When does the finite-range well (1 − 3r)² first bind in the d wave? Pointwise and averaged bounds

Take H = −∇² − g v(r) (ħ = 1, mass ½) in the continuum in three dimensions, with v(r) = (1 − 3r)² for r < 1 and v = 0 beyond. Bound states with ℓ = 2 appear at g = g₁, g₂, …. Write the radial function at zero energy as r²f, and bound g₁ by iterating from f₀ = 1. Compare the start 1 − 5r⁴/9, and the case of ℓ = 3.

Bounds are rounded outwards (lower ones down, upper ones up), and Temple's parameter ρ is rounded down. Errors and gaps come from the printed numbers.

Let h = Gf be the bounded solution of −h″ − 6h′/r = v f on r ≤ 1 with h′(1) = −5h(1), which joins on to the radial function 1/r³ outside. G has a positive kernel and eigenvalues 1/gⱼ, so g₁ lies between the extremes of f/Gf for any positive f (Collatz–Wielandt). Put fₙ₊₁ = Gfₙ.

v f₀ = 1 − 6r + 9r²
f₁ = 3/20 − r²/14 + r³/4 − r⁴/4
f₀/f₁ has its minimum 1/(3/20) = 20/3 ≈ 6.6667 at r = 0, and has its maximum 1/(11/140) = 140/11 ≈ 12.727 at r = 1.
v f₁ = 3/20 − 9r/10 + 179r²/140 + 19r³/28 − 67r⁴/28 + 15r⁵/4 − 9r⁶/4
f₂ = 289/16800 − 3r²/280 + 3r³/80 − 179r⁴/5040 − 19r⁵/1400 + 67r⁶/1848 − 5r⁷/112 + 9r⁸/416
f₁/f₂ has its minimum (3/20)/(289/16800) = 2520/289 ≈ 8.7197 at r = 0, and has its maximum (11/140)/(14681/1801800) = 141570/14681 ≈ 9.6431 at r = 1. Then f₃ and f₄ are found in the same way, but not written out.

G is symmetric, so aᵢ₊ⱼ = ∫₀¹ r⁶ v fᵢ fⱼ dr depends only on i + j, and each aₖ/aₖ₊₁ is a Rayleigh quotient above g₁.
a₀ = 1/7 − 3/4 + 1 = 11/28 ≈ 0.3928571
a₁ = 3/140 − 9/80 + 179/1260 + 19/280 − 67/308 + 5/16 − 9/52 = 14681/360360 ≈ 0.04073982, a₀/a₁ = 141570/14681 ≈ 9.643076
a₂ = 225787/51979200 ≈ 0.004343795, a₁/a₂ = 69881560/7450971 ≈ 9.378853
a₃ ≈ 0.00046506892, a₂/a₃ ≈ 9.340111
a₄ ≈ 0.000049826615, a₃/a₄ ≈ 9.333745

Temple's inequality needs a number ρ ≤ g₂. Here Tr G = ∫₀¹ r v dr/5 = 3/20 = 0.15, so g₁ ≤ a₁/a₂ ≤ 9.379 gives g₂ ≥ 1/(3/20 − 1/9.379) ≥ 23. With ρ = 23, g₁ ≥ (ρaₖ₊₁ − aₖ)/(ρaₖ₊₂ − aₖ₊₁) if the numerator is positive, and k = 0 gives about 0.544159/0.0591675. The row for fₙ gives the extremes of fₙ₋₁/fₙ, and then Temple's lower and Rayleigh's upper bound from the unrounded moments up to a₂ₙ, each pair with its relative gap.

iterate | least ratio | greatest | gap/g₁ | Temple | Rayleigh | gap/g₁
f₁ | 6.66 | 12.73 | 65% | 9.19 | 9.379 | 2.0%
f₂ | 8.71 | 9.65 | 10% | 9.3293 | 9.3338 | 0.048%
f₃ | 9.21 | 9.379 | 1.8% | 9.332347 | 9.332476 | 0.0014%
f₄ | 9.309 | 9.3402 | 0.33% | 9.3324333 | 9.3324372 | 0.000042%

A validated node count gives 9.33243596 < g₁ < 9.33243597, and g₂ ≈ 53.78. Measured from the middle of that interval, the last step divided the least ratio's error by 5.2 and Rayleigh's by 32. Knowing g₂ ≥ 53.7 would raise Temple's bound at f₂ to 9.332405, and cut its error from 0.034% to 0.00033%.

Starting instead from f₀ = 1 − 5r⁴/9:
v f₀ = 1 − 6r + 9r² − 5r⁴/9 + 10r⁵/3 − 5r⁶
f₁ = 769/7560 − r²/14 + r³/4 − r⁴/4 + 5r⁶/594 − 5r⁷/126 + 5r⁸/104
f₀/f₁ has an interior minimum just above 9.244 at r ≈ 0.81, and has an interior maximum just below 9.97 at r ≈ 0.26.
v f₁ = 769/7560 − 769r/1260 + 709r²/840 + 19r³/28 − 67r⁴/28 + 15r⁵/4 − 2663r⁶/1188 − 125r⁷/1386 + 8695r⁸/24024 − 235r⁹/364 + 45r¹⁰/104
f₂ = 705629/64864800 − 769r²/105840 + 769r³/30240 − 709r⁴/30240 − 19r⁵/1400 + 67r⁶/1848 − 5r⁷/112 + 2663r⁸/123552 + 125r⁹/174636 − 1739r¹⁰/720720 + 235r¹¹/64064 − 15r¹²/7072
f₁/f₂ has an interior minimum just above 9.3227 at r ≈ 0.78, and has its maximum (769/7560)/(705629/64864800) = 6598020/705629 ≈ 9.3506 at r = 0.
a₀ = 1/7 − 3/4 + 1 − 10/99 + 5/9 − 10/13 + 5/243 − 25/216 + 25/153 = 4843261/33081048 ≈ 0.1464059
a₁ ≈ 0.015686867, a₀/a₁ ≈ 9.333024
a₂ ≈ 0.0016808879, a₁/a₂ ≈ 9.332489
So a₁/a₂ gives g₁ ≤ 9.332489, an error of 0.00057% instead of 0.50%, and f₁/f₂ lies between 9.3227 and 9.351, a gap of 0.30% instead of 10%.

For ℓ = 3, the radial function is r³f, −h″ − 8h′/r = v f with h′(1) = −7h(1), and aᵢ₊ⱼ = ∫₀¹ r⁸ v fᵢ fⱼ dr. From f₀ = 1:
v f₀ = 1 − 6r + 9r²
f₁ = 3/28 − r²/18 + r³/5 − 9r⁴/44
f₀/f₁ has its minimum 1/(3/28) = 28/3 ≈ 9.3333 at r = 0, and has its maximum 1/(163/3465) = 3465/163 ≈ 21.258 at r = 1.
v f₁ = 3/28 − 9r/14 + 229r²/252 + 8r³/15 − 419r⁴/220 + 333r⁵/110 − 81r⁶/44
f₂ = 32191/3880800 − r²/168 + 3r³/140 − 229r⁴/11088 − 2r⁵/225 + 419r⁶/17160 − 333r⁷/10780 + 27r⁸/1760
f₁/f₂ has its minimum (3/28)/(32191/3880800) = 415800/32191 ≈ 12.917 at r = 0, and has its maximum (163/3465)/(31/10010) = 4238/279 ≈ 15.190 at r = 1.
a₀ = 1/9 − 3/5 + 9/11 = 163/495 ≈ 0.3292929
a₁ = 1/84 − 9/140 + 229/2772 + 2/45 − 419/2860 + 333/1540 − 27/220 = 31/1430 ≈ 0.02167832, a₀/a₁ = 4238/279 ≈ 15.18996
a₂ ≈ 0.0014884628, a₁/a₂ ≈ 14.56423
a₃ ≈ 0.00010300582, a₂/a₃ ≈ 14.45028
a₄ ≈ 7.1399645×10⁻⁶, a₃/a₄ ≈ 14.42666
Tr G = 3/28 ≈ 0.10714 and g₁ ≤ a₁/a₂ ≤ 14.57 allow ρ = 25.9. Temple's quotient at f₂ is about 0.00117939/0.0000819193, so the moments give 14.396 ≤ g₁ ≤ 14.4267, while f₁/f₂ lies between 12.9 and 15.19. These gaps are 0.21% and 16% of the node count's g₁ ≈ 14.42.